Cutting planes from counting electrons and coupling spins: 5 electrons in 5 orbitals of Ti(CO)₆⁺ with its Ti–C2, Ti–C4, Ti–C6, Ti–C8, Ti–C10 and Ti–C12 bonds stretched to 2.60 Å

Ti(CO)₆⁺, octahedral at the metal, with its Ti–C2, Ti–C4, Ti–C6, Ti–C8, Ti–C10 and Ti–C12 bonds stretched from 1.97 to 2.60 Å. Bond lengths in Å: C4–O5 1.15. We keep 5 electrons in 5 localized ROHF/6-31G orbitals of the doublet, and freeze the other 100. Filled in the mean field: 1 = πy(C4–O5), 2 = sp(C4). Half filled: 3 = dyz(Ti). Empty: 4 = s(Ti), 5 = πy*(C4–O5).

H = Σ h_pq E_pq + ½ Σ (pq|rs)(E_pq E_rs − δ_qr E_ps), where E_pq = a_p†a_q + b_p†b_q, and a and b annihilate up and down electrons. Our bounds are for this finite model, defined by these rounded integrals, with h_pq = h_qp, (pq|rs) = (qp|rs) = (rs|pq) and all others zero. All energies are in millihartree.
h11 = −2315, h22 = −2422, h33 = −1276, h44 = −957, h55 = −2027, h13 = 1, h15 = −94, h24 = 121, h35 = 103
(11|11) = 629, (11|22) = 369, (11|33) = 158, (11|44) = 157, (11|55) = 521, (22|22) = 640, (22|33) = 244, (22|44) = 234, (22|55) = 503, (33|33) = 575, (33|44) = 306, (33|55) = 197, (44|44) = 250, (44|55) = 192, (55|55) = 562
(12|12) = 20, (13|13) = 2, (14|14) = 1, (15|15) = 149, (23|23) = 3, (24|24) = 19, (25|25) = 72, (34|34) = 10, (35|35) = 11, (45|45) = 3
(11|13) = 20, (11|15) = −116, (11|24) = −34, (11|35) = −38, (22|13) = −10, (22|15) = 111, (22|24) = −70, (22|35) = −27, (33|13) = −7, (33|15) = 25, (33|24) = 15, (33|35) = 51, (44|13) = −5, (44|15) = 26, (44|24) = 3, (44|35) = 15, (55|13) = 4, (55|15) = 21, (55|24) = −55, (55|35) = −36
(12|14) = −3, (12|23) = −5, (12|25) = 37, (12|34) = −1, (12|45) = −6, (13|15) = −17, (13|24) = 1, (13|35) = −1, (14|25) = −6, (14|45) = 2, (15|24) = −18, (15|35) = 3, (23|25) = −10, (23|34) = 3, (23|45) = 1, (24|35) = 7, (25|34) = −3, (25|45) = −12

How far can a lower bound on the energy E of the lowest doublet be raised by linear inequalities that can be derived by hand, with no new matrix conditions? The variational 2-RDM (two-electron reduced density matrix) lower bound, or bootstrap, is a semidefinite program. Its unknowns are the one- and two-body moments (expectation values), and it minimizes ⟨H⟩ under conditions that the true state meets. The moments that it finds, the minimizer, need not be those of any state. They can be taken real, and averaged over spin rotations and the changes of orbitals' signs that leave H unchanged. For an open shell, averaging over rotations makes the program smaller but the bound weaker. We start with the sum rules ⟨N⟩ = 5, ⟨E_pq N⟩ = 5⟨E_pq⟩ and ⟨S²⟩ = ¾, and with ⟨O†O⟩ ≥ 0 for every O that removes two electrons (the P condition), adds two (Q) or moves one (G). At each step we try several further conditions, and keep the cheapest that gains at least three quarters as much as the best.

For orbital 1, say, n1 = E11, m1 = 2 − n1, q1 = n1 − 1, S1 is its spin, and z1, s1 and d1 project on zero, single and double occupation. A configuration lists the number of electrons in each orbital. The upper bound comes from a trial state, here the lowest doublet eigenvector, at −7275.238. Its main configurations, with their weights rounded down, are 22100 96.9%, 02102 2.2%, 20102 0.45%, 12101 0.18%, 11111 0.07%, 02201 0.04%. Numbers are computed in floating point unless they are called proved. Proved bounds are rounded outwards. Unproved energies and gains can be off by 1 in their last digit, as we round them so that they add up. Working uses the printed numbers, an expectation value given without working uses the unrounded moments, and a 0 may be a small number rounded.

Step 1. P, Q and G give −7276.105, which leaves a gap of 0.867. We show a few of the moments, rounded, in units of 10⁻⁴. We mostly pick ones that differ a lot from the trial state's, or that a test below depends on.
moment | meaning | trial state | minimizer
q3 | excess electrons in dyz(Ti) | 3 | 1
m1n5 | holes in πy(C4–O5) times electrons in πy*(C4–O5) | 928 | 951
m2n5 | holes in sp(C4) times electrons in πy*(C4–O5) | 194 | 221
q3n4 | excess electrons in dyz(Ti) times electrons in s(Ti) | −3 | −22
S1·S3 | spin correlation of πy(C4–O5) and dyz(Ti) | 1 | 77
S3·S5 | spin correlation of dyz(Ti) and πy*(C4–O5) | −2 | −84
E53 | an electron from dyz(Ti) to πy*(C4–O5) | 15 | −80
Against the trial state, the minimizer changes the terms of H that move no electrons by +1.78. Among the others, it saves most on moving an electron from dyz(Ti) to πy*(C4–O5) (−0.56), then a pair from πy(C4–O5) to πy*(C4–O5) (−0.46), then two electrons from sp(C4) and dyz(Ti) to s(Ti) and πy*(C4–O5) (−0.42).

To find the numbered tests, we scan thousands of simple inequalities at the minimizer, and pick a few that it breaks, favouring short ones with a large estimated gain.

(1) X = q3 + n4, the electrons in dyz(Ti) and s(Ti) less 1, takes integer values, so X² ≥ X.
⟨X⟩ = ⟨q3 + n4⟩ = 1 + 35 = 36
⟨X²⟩ = ⟨1 + n4 − s3 + 2 d4 + 2 q3n4⟩ = 10000 + 35 − 9975 + 2(4) + 2(−22) = 24
⟨½X(X − 1)⟩ = ½(24) − ½(36) = −6, which is impossible. The trial state gives 1.8. Mixing in 6/7.8 ≈ 77% of the trial state would repair it, so alone it can close at most that much of the gap.

(2) An odd number of electrons in πy(C4–O5), sp(C4) and πy*(C4–O5) leaves a net spin. With Y = m1 + m2 − n5 − 1 and T = S1 + S2 + S5, Y + 2Tz is odd, so its square is at least 1, and averaging over rotations gives 3Y² + 4T² ≥ 3.
⟨Y²⟩ = ⟨1 − m1 − m2 + 3 n5 + 2 z1 + 2 z2 + 2 d5 + 2 m1m2 − 2 m1n5 − 2 m2n5⟩ = 10000 − 492 − 120 + 3(576) + 2(233) + 2(53) + 2(275) + 2(29) − 2(951) − 2(221) = 9952
⟨T²⟩ = ⟨¾ s1 + ¾ s2 + ¾ s5 + 2 S1·S2 + 2 S1·S5 + 2 S2·S5⟩ = ¾(27) + ¾(15) + ¾(25) + 2(−4) + 2(−18) + 2(4) = 14.25
⟨3Y² + 4T² − 3⟩ = 3(9952) + 4(14.25) − 30000 = −87, which is impossible. The trial state gives 19.1. So alone it can close at most 87/106.1 ≈ 82% of the gap.

(3) While dyz(Ti) holds one electron, the other orbitals have spin 0 or 1, to make ½ in all. Then S3·S = ½(S² + S3² − (S − S3)²) is ¾ or −¼. So S3·S ≤ ¾ s3.
⟨S3·S⟩ = ⟨¾ s3 + S1·S3 + S2·S3 + S3·S4 + S3·S5⟩ = ¾(9975) + 77 + 16 + (−1) + (−84) ≈ 7489
⟨¾ s3 − S3·S⟩ = ¾(9975) − 7489 = −7.75, which is impossible. The trial state gives 0.4.

A condition's cost is its number of Lagrange multipliers: one for an equation or inequality, and r(r + 1)/2 for each spin block with r rows, which makes 1000 for P, Q and G. Its gain is the rise in the bound when we add it and solve again.
condition | cost | gain
(1) alone | 1 | 0.059
(2) alone | 1 | 0.073
(3) alone | 1 | 0.080
(1), (2) and (3) | 3 | 0.137
(3) for every choice of orbitals | 5 | 0.088
(1) for every choice of orbitals | 10 | 0.059
(2) for every choice of orbitals | 10 | 0.098
We keep (1), (2) and (3), and the gap falls to 0.730.

Step 2. The unit is now 10⁻⁵.
moment | meaning | trial state | minimizer
m2n4 | holes in sp(C4) times electrons in s(Ti) | 160 | 445
S2·S3 | spin correlation of sp(C4) and dyz(Ti) | −7 | 176
S3·S5 | spin correlation of dyz(Ti) and πy*(C4–O5) | −16 | −348
E51² | a pair from πy(C4–O5) to πy*(C4–O5) | −29405 | −29663
E53² | a pair from dyz(Ti) to πy*(C4–O5) | 5 | −80

(4) The spin of dyz(Ti) can couple to sp(C4) only while that holds one electron, and S2·S3 is −¾ in a singlet and ¼ in a triplet. So S2·S3 ≤ ¼ s2.
⟨¼ s2 − S2·S3⟩ = ¼(138) − 176 = −141.5, which is impossible. The trial state gives 36. So alone it can close at most 141.5/177.5 ≈ 80% of the gap.

(5) An odd number of electrons in sp(C4), s(Ti) and πy*(C4–O5) leaves a net spin. With Y = m2 − n4 − n5 + 1 and T = S2 + S4 + S5, Y + 2Tz is odd, so 3Y² + 4T² ≥ 3.
⟨Y²⟩ = ⟨1 + 3 m2 − n4 − n5 + 2 z2 + 2 d4 + 2 d5 − 2 m2n4 − 2 m2n5 + 2 n4n5⟩ = 100000 + 3(1185) − 315 − 5805 + 2(523) + 2(39) + 2(2723) − 2(445) − 2(2189) + 2(369) = 99475
⟨T²⟩ = ⟨¾ s2 + ¾ s4 + ¾ s5 + 2 S2·S4 + 2 S2·S5 + 2 S4·S5⟩ = ¾(138) + ¾(237) + ¾(359) + 2(−110) + 2(30) + 2(−51) = 288.5
⟨3Y² + 4T² − 3⟩ = 3(99475) + 4(288.5) − 300000 = −421, which is impossible. The trial state gives 175. So alone it can close at most 421/596 ≈ 71% of the gap.

(6) An orbital that is empty or doubly occupied acts as a spin ½ (Anderson's pseudospin), which adding a pair flips. W = ¼[(n3 − 1)(n5 − 1) − (E35² + E53²)] is a product of the pseudospins of dyz(Ti) and πy*(C4–O5). It is ¼ or −¾ if neither is singly occupied, and otherwise 0. So W ≤ ¼(1 − s3).
⟨¼(1 − s3) − W⟩ = ⟨¼ + ¼ q3 − ¼ s3 − ¼ q3n5 + ½ E53²⟩ = 25000 + ¼(−26) − ¼(99817) − ¼(42) + ½(−80) = −11.25, which is impossible. The trial state gives 26.6. So alone it can close at most 11.25/37.85 ≈ 30% of the gap.

A triangle inequality says that the probabilities of an occupation pattern on three spin orbitals and of its opposite have a nonnegative sum.
condition | cost | gain
(4) alone | 1 | 0.012
(5) alone | 1 | 0.016
(6) alone | 1 | 0.002
(4), (5) and (6) | 3 | 0.029
(5) for every choice of orbitals | 10 | 0.016
(4) for every choice of orbitals | 20 | 0.013
(6) for every choice of orbitals | 20 | 0.002
all triangle inequalities | 240 | 0.023
We keep (4), (5) and (6), and the gap falls to 0.701.

Step 3. The unit is now 10⁻⁴.
moment | meaning | trial state | minimizer
z1 | πy(C4–O5) empty | 228 | 233
S1·S3 | spin correlation of πy(C4–O5) and dyz(Ti) | 1 | 40
S3·S5 | spin correlation of dyz(Ti) and πy*(C4–O5) | −2 | −43
E53 | an electron from dyz(Ti) to πy*(C4–O5) | 15 | −60
E51² | a pair from πy(C4–O5) to πy*(C4–O5) | −2940 | −2970

(7) W = S1·S5 − S1·S3 vanishes unless πy(C4–O5) has an unpaired electron. If only orbital 5 has one too, W ≥ −¾, and if only 3 has, W ≥ −¼. If both have, W is 0 in the quartet and ±½√3 in the doublets. So, rounding down, W ≥ −⅞ s1.
⟨⅞ s1 + S1·S5 − S1·S3⟩ = ⅞(26) + (−17) − 40 ≈ −34, which is impossible. The trial state gives 4.3.

condition | cost | gain
(7) alone | 1 | 0.005
(7) for every choice of orbitals | 60 | 0.008
all triangle inequalities | 240 | 0.002
We keep (7) for every choice of orbitals, and the gap falls to 0.693.

One more scan finds no promising inequality that differs much from the earlier tests, so we stop.

Erdahl's T1 condition is ⟨O†O + OO†⟩ ≥ 0 for any sum O of products of three annihilators. The three-body terms cancel. T2 is like T1, but for products of a creator followed by two annihilators. T2′ extends T2 by letting each of its two squares add its own single annihilators, on any of the same orbitals, to O.
These three additions cost 66, and close 20% of the gap. Leaving out each addition in turn would lose 0.102, 0.021 and 0.008. For comparison, P, Q and G would leave 0.273 with all of T1 at a cost of 875, or 0.008 with all of T2′ at a cost of 10455. On top of all of T2′, our inequalities would add next to nothing.

For the member of the multiplet with Sz = S, which S₊ annihilates, instead of the average over rotations, P, Q and G alone would cost 2795 and leave an energy gap of 0.279.

For the conditions that we kept, the Lagrange multipliers write H as a constant plus terms with nonnegative expectation values (a sum-of-squares certificate, too long to print). Rounding them and the trial state, checking in exact arithmetic and rounding the result outwards proves −7275.932 ≤ E ≤ −7275.238.
Evaluating the certificate in the trial state shows where the remaining gap is, rounded so as to add up: 0.206 in P, 0.110 in Q, 0.320 in G, 0.034 in (1), (2) and (3), 0.013 in (4), (5) and (6) and 0.010 in (7) for every choice of orbitals.